Where Temple's bound loses for ¹Σ⁺, ³Σ⁺ and ³Π in LiHeH⁴⁺ (line with spacings R and 3R/2, R = 1.25 bohr)

Two electrons move in the continuum around fixed nuclei: He, H and Li lie on a line in that order, with spacings R and 3R/2, where R = 1.25. In atomic units Ĥ = h₁ + h₂ + 1/r₁₂, with h = −∇²/2 − 2/r_He − 1/r_H − 3/r_Li. Energies omit the nuclear repulsion, 2/1.25 + 3/1.875 + 6/3.125 = 5.12. The point group is C∞v, of whose rotations about the z axis only multiples of 45° are used to sort the states. In each of the sectors ¹Σ⁺ (totally symmetric), ³Σ⁺ and ³Π (transforming like x), the levels are E₀ ≤ E₁ ≤ …, with each multiplet counted once. How is a trial function's residual spread over kinetic energy, and what does weighting it gain?

Bounds are rounded outwards (lower ones and ρ down, upper ones up), and gaps and percentages come from the printed numbers. Gaps, w and w·m are rounded up, and shares of ‖r‖² down.

Certified lower bounds on the levels of h include −5.691 (1σ), −3.901 (2σ), −2.888 (3σ), −2.297 (1π), −1.983 (4σ), −1.864 (2π) and −1.279 (3π). Their sums bound the levels of Ĥ, as the repulsion is positive. Bazley's projection, 1/r₁₂ ≥ (Q r₁₂ Q)⁻¹ with Q spanned by the pairs of 35 orbitals, restores part of it:

sector | some low configurations without repulsion | Bazley's E₀ ≥ | Bazley's E₁ ≥
¹Σ⁺ | (1σ)² −11.382, 1σ 2σ −9.592, 1σ 3σ −8.579 | −9.824 | −9.217
³Σ⁺ | 1σ 2σ −9.592, 1σ 3σ −8.579, 1σ 4σ −7.674 | −9.225 | −8.033
³Π | 1σ 1π −7.988, 1σ 2π −7.555, 1σ 3π −6.970 | −7.447 | −7.081

For a normalized ψ of K symmetrized correlated Gaussians, λ = ⟨Ĥ⟩ is an upper bound and r = (Ĥ − λ)ψ is the residual. If λ < ρ ≤ E₁, then (Ĥ − E₀)(Ĥ − ρ) ≥ 0, which gives Temple's E₀ ≥ λ − ‖r‖²/(ρ − λ). Even with half its kinetic energy, h is certified to stay above −11.9. So with T the electrons' kinetic energy and any s > 0, Ĥ + c ≥ (T + s)/2 for c = 23.8 + s/2. Dividing the product by Ĥ + c discounts the residual's short wavelengths, and gives the weighted bound E₀ ≥ λ − μ(ρ + c)/(ρ − λ) for a certified μ ≥ 2⟨r|(T + s)⁻¹|r⟩. Both norms are rounded up far enough to cover the rounding of λ.

Both norms come from m(t) = ⟨r|exp(−tT)|r⟩, in which kinetic energies above about 1/t are damped: ‖r‖² = m(0), and μ must be at least 2∫exp(−st)m(t)dt over t > 0. That integrand is convex, so trapezoids overestimate it, and any μ ≥ Σ w·m will do. The weight w is exp(−st) times the lengths of the intervals beside t, with 2/s for the unbounded one. Each sector's first table has m for several bases, and that sum for the largest, all rounded up. Its second compares some smaller bases' gaps with their error, estimated by the height δ of their λ above the best one.

¹Σ⁺ has ρ = −9.217, s = 5 and c = 26.3:

t | m, K = 16 | m, K = 64 | m, K = 256 | w | w·m
0 | 8.89 | 1.32 | 0.306 | 2.00×10⁻⁷ | 6.12×10⁻⁸
2×10⁻⁷ | not computed | not computed | 0.0430 | 1.00×10⁻⁶ | 4.30×10⁻⁸
1×10⁻⁶ | not computed | not computed | 0.00882 | 4.80×10⁻⁶ | 4.24×10⁻⁸
5×10⁻⁶ | not computed | 0.196 | 0.00194 | 1.90×10⁻⁵ | 3.69×10⁻⁸
2×10⁻⁵ | not computed | 0.0912 | 0.000691 | 9.50×10⁻⁵ | 6.57×10⁻⁸
0.0001 | 2.26 | 0.0336 | 0.000254 | 0.000480 | 1.22×10⁻⁷
0.0005 | 0.699 | 0.0101 | 8.47×10⁻⁵ | 0.00190 | 1.61×10⁻⁷
0.002 | 0.246 | 0.00287 | 2.99×10⁻⁵ | 0.00941 | 2.82×10⁻⁷
0.01 | 0.0563 | 0.000631 | 6.59×10⁻⁶ | 0.0457 | 3.02×10⁻⁷
0.05 | 0.00964 | 0.000119 | 7.98×10⁻⁷ | 0.148 | 1.19×10⁻⁷
0.2 | 0.00163 | 1.74×10⁻⁵ | 8.35×10⁻⁸ | 0.203 | 1.70×10⁻⁸

The sum is at most 1.26×10⁻⁶. With μ = 1.26×10⁻⁶ and λ = −9.6636778 the gap is 1.26×10⁻⁶·17.083/0.4466778 ≤ 0.0000482, against Temple's 0.306/0.4466778 ≤ 0.686. So E₀ ∈ [−9.6637260, −9.6636778].

K | λ | δ | ‖r‖² | μ | Temple gap/δ | weighted gap/δ
2 | −9.454 | 0.210 | 35.7 | 0.401 | 717 | 138
4 | −9.604 | 0.0597 | 23.1 | 0.113 | 1000 | 84
8 | −9.646 | 0.0177 | 13.2 | 0.0292 | 1738 | 66

³Σ⁺ has ρ = −8.033, s = 5 and c = 26.3:

t | m, K = 16 | m, K = 64 | m, K = 256 | w | w·m
0 | 9.11 | 1.47 | 0.288 | 1.00×10⁻⁶ | 2.88×10⁻⁷
1×10⁻⁶ | not computed | not computed | 0.0112 | 5.00×10⁻⁶ | 5.60×10⁻⁸
5×10⁻⁶ | not computed | not computed | 0.00285 | 1.90×10⁻⁵ | 5.42×10⁻⁸
2×10⁻⁵ | not computed | 0.169 | 0.00116 | 9.50×10⁻⁵ | 1.11×10⁻⁷
0.0001 | 3.60 | 0.0493 | 0.000420 | 0.000480 | 2.02×10⁻⁷
0.0005 | 1.21 | 0.0134 | 0.000151 | 0.00190 | 2.87×10⁻⁷
0.002 | 0.400 | 0.00441 | 5.76×10⁻⁵ | 0.00941 | 5.43×10⁻⁷
0.01 | 0.0949 | 0.00110 | 1.36×10⁻⁵ | 0.0457 | 6.22×10⁻⁷
0.05 | 0.0172 | 0.000203 | 1.81×10⁻⁶ | 0.148 | 2.68×10⁻⁷
0.2 | 0.00329 | 3.03×10⁻⁵ | 2.04×10⁻⁷ | 0.203 | 4.15×10⁻⁸

The sum is at most 2.48×10⁻⁶. With μ = 2.48×10⁻⁶ and λ = −9.2114932 the gap is 2.48×10⁻⁶·18.267/1.1784932 ≤ 0.0000385, against Temple's 0.288/1.1784932 ≤ 0.245. So E₀ ∈ [−9.2115317, −9.2114932].

K | λ | δ | ‖r‖² | μ | Temple gap/δ | weighted gap/δ
1 | −8.209 | 1.00 | 27.6 | 1.34 | 157 | 139
2 | −8.762 | 0.449 | 27.2 | 0.586 | 83 | 33
4 | −9.073 | 0.138 | 20.9 | 0.207 | 146 | 26
8 | −9.172 | 0.0395 | 14.4 | 0.0693 | 320 | 28

³Π has ρ = −7.081, s = 5 and c = 26.3 (its Gaussians also reach ³Φ, which Bazley's bound puts above −6.541):

t | m, K = 16 | m, K = 64 | m, K = 256 | w | w·m
0 | 5.78 | 1.23 | 0.535 | 5.00×10⁻⁶ | 2.68×10⁻⁶
5×10⁻⁶ | not computed | not computed | 0.0213 | 2.00×10⁻⁵ | 4.26×10⁻⁷
2×10⁻⁵ | not computed | 0.115 | 0.00758 | 9.50×10⁻⁵ | 7.21×10⁻⁷
0.0001 | 1.54 | 0.0429 | 0.00272 | 0.000480 | 1.31×10⁻⁶
0.0005 | 0.493 | 0.0151 | 0.000996 | 0.00190 | 1.90×10⁻⁶
0.002 | 0.200 | 0.00605 | 0.000403 | 0.00941 | 3.80×10⁻⁶
0.01 | 0.0623 | 0.00182 | 0.000117 | 0.0457 | 5.35×10⁻⁶
0.05 | 0.0178 | 0.000389 | 2.62×10⁻⁵ | 0.148 | 3.88×10⁻⁶
0.2 | 0.00384 | 7.24×10⁻⁵ | 4.19×10⁻⁶ | 0.203 | 8.51×10⁻⁷

The sum is at most 2.10×10⁻⁵. With μ = 2.10×10⁻⁵ and λ = −7.43020 the gap is 2.10×10⁻⁵·19.219/0.34920 ≤ 0.00116, against Temple's 0.535/0.34920 ≤ 1.54. So E₀ ∈ [−7.43136, −7.43020].

K | λ | δ | ‖r‖² | μ | Temple gap/δ | weighted gap/δ
2 | −7.204 | 0.226 | 23.3 | 0.322 | 838 | 223
4 | −7.339 | 0.0912 | 16.5 | 0.0995 | 701 | 81
8 | −7.403 | 0.0272 | 10.3 | 0.0389 | 1176 | 85

At most 2.72 m(t) of ‖r‖² can lie at kinetic energies T < 1/t, so the rest lies higher. That share is shown for the largest basis, using a lower bound on its ‖r‖². The table also gives the factors by which the error and the two norms fall as K grows, and the enclosure's width relative to the ionization energy (the ion's ground energy, from a separate trial function, less this level's upper bound: −5.681 + 9.663 = 3.982 for ¹Σ⁺, −5.681 + 9.211 = 3.530 for ³Σ⁺, −5.681 + 7.430 = 1.749 for ³Π).

sector | share of ‖r‖² | K | δ falls by | μ by | ‖r‖² by | width | seconds for the largest basis
¹Σ⁺ | 1 − 2.72·0.00882/0.304 ≥ 92% at T > 1000000 | 2 → 8 | 12 | 14 | 2.7 | 0.0012% | 53
³Σ⁺ | 1 − 2.72·0.0112/0.287 ≥ 89% at T > 1000000 | 2 → 8 | 11 | 8.5 | 1.9 | 0.0011% | 49
³Π | 1 − 2.72·0.0213/0.534 ≥ 89% at T > 200000 | 2 → 8 | 8.3 | 8.3 | 2.3 | 0.066% | 77